Driven two-mode Jaynes–Cummings model: lowest level of a sector

A doublet (σz = ±1, σ₊ = σ₋† = |↑⟩⟨↓|) couples to untruncated oscillators a and b. In units of a's quantum,
H = a†a + b†b + 0.5σz + 0.3(abσ₊ + a†b†σ₋) + (σ₊ + σ₋).
Enclose the lowest energy E among the states that H connects to |0,0,↓⟩ (no quanta in a, none in b).

Bounds are rounded outwards (lower ones down, upper ones up). Gaps, misses and percentage errors come from the printed numbers.

abσ₊ annihilates |0,0,↓⟩, and σ₊ and a†b†σ₋ alternately generate |0,0,↓⟩, |0,0,↑⟩, |1,1,↓⟩, |1,1,↑⟩, |2,2,↓⟩, …. In this chain d(n) = ⟨n|H|n⟩ and β(n) = ⟨n−1|H|n⟩², counting sites from 0.
|j,j,↓⟩: d(2j) = j + j − 0.5 = 2j − 0.5, β(2j) = 0.09j².
|j,j,↑⟩: d(2j+1) = j + j + 0.5 = 2j + 0.5, β(2j+1) = 1.
Thus d = −0.5, 0.5, 1.5, 2.5, 3.5, 4.5, 5.5, 6.5, … and β = 0, 1, 0.09, 1, 0.36, 1, 0.81, 1, ….

For any weight q > 0, a link can lower the energy by at most qψ(n)² + (β/q)ψ(n−1)², by a completed square. So H ≥ diag R, with R(n) = d(n) − q(n) − β(n+1)/q(n+1) and q(0) = 0. The weights q(2j) = 2j and q(2j+1) = 1.6 give
R(2j) = 2j − 0.5 − 2j − 0.625 = −1.125,
R(2j+1) = 2j + 0.5 − 1.6 − 0.045(j+1) = 1.955j − 1.145.
So R = −1.125, −1.145, −1.125, 0.81, −1.125, … and E ≥ R(1) = −1.145.

Now keep sites 0 to 3 exact. For the tail, q(2j) = 1.6j and q(2j+1) = 3.2 give
R(2j) = 2j − 0.5 − 1.6j − 0.3125 = 0.4j − 0.8125,
R(2j+1) = 2j + 0.5 − 3.2 − 0.05625(j+1) = 1.94375j − 2.75625.
Beyond site 3, R(n) ≥ R(4) = −0.0125 ≥ x = −1.13, so there the pivots of H − x, eliminated inwards by p(n) = d(n) − x − β(n+1)/p(n+1), are at least q(n). From q(4) = 3.2, rounding down:
p(3): 3.63 − 0.36/3.2 → 3.517
p(2): 2.63 − 1/3.517 → 2.345
p(1): 1.63 − 0.09/2.345 → 1.591
p(0): 0.63 − 1/1.591 → 0.001
All are positive, so E ≥ −1.13. The state ψ = (50, −31, 4, −1) has Σψ² = 3478 and Σdψ² = −1250 + 480.5 + 24 + 2.5 = −743, and the links subtract 2(1550√1 + 124√0.09 + 4√1) ≥ 3182.4, so ⟨H⟩ ≤ (−743 − 3182.4)/3478 ≤ −1.128.

The coupling lowers the level by S = d(0) − E ≈ 0.629. Each row is a separate certificate, whose pivots keep more digits than the worked ones.
last site kept | lower (pivots) | upper (chain cut there) | gap/S | time
1 | −1.134 | −1.118 | 0.025 | 2 ms
2 | −1.1290 | −1.1276 | 0.0022 | 3 ms
3 | −1.128778 | −1.128736 | 6.7e-5 | 2 ms
4 | −1.1287667 | −1.1287646 | 3.3e-6 | 2 ms
5 | −1.128765787 | −1.128765749 | 6.0e-8 | 2 ms

The bound −1.145 misses by 2.6% of S, of which 92.8% is ⟨R⟩ − R(1) and 7.2% the dropped squares. Uncertified, ⟨a†a⟩ ≈ 0.00499, ⟨b†b⟩ ≈ 0.00499 and ⟨σz⟩ ≈ −0.435.

Second-order perturbation theory about site 0 gives −0.5 − 1/1 ≈ −1.500, which is too low by 59% of S. Fourth order adds (1/1²)(1/1 − 0.09/2) ≈ 0.955, and the sum, −0.545, is too high by 93% of S.

With the couplings scaled by λ, new round weights, and the miss and S taken from each row's upper bound:
λ | bound from the least R | E | its miss/S
0.25 | −0.56250 | [−0.55917, −0.55916] | 5.6%
0.5 | −0.7500 | [−0.7087, −0.7086] | 20%
1.5 | −1.6350 | [−1.6089, −1.6088] | 2.4%
2 | −2.1800 | [−2.1134, −2.1133] | 4.1%
3 | −3.500 | [−3.163, −3.162] | 13%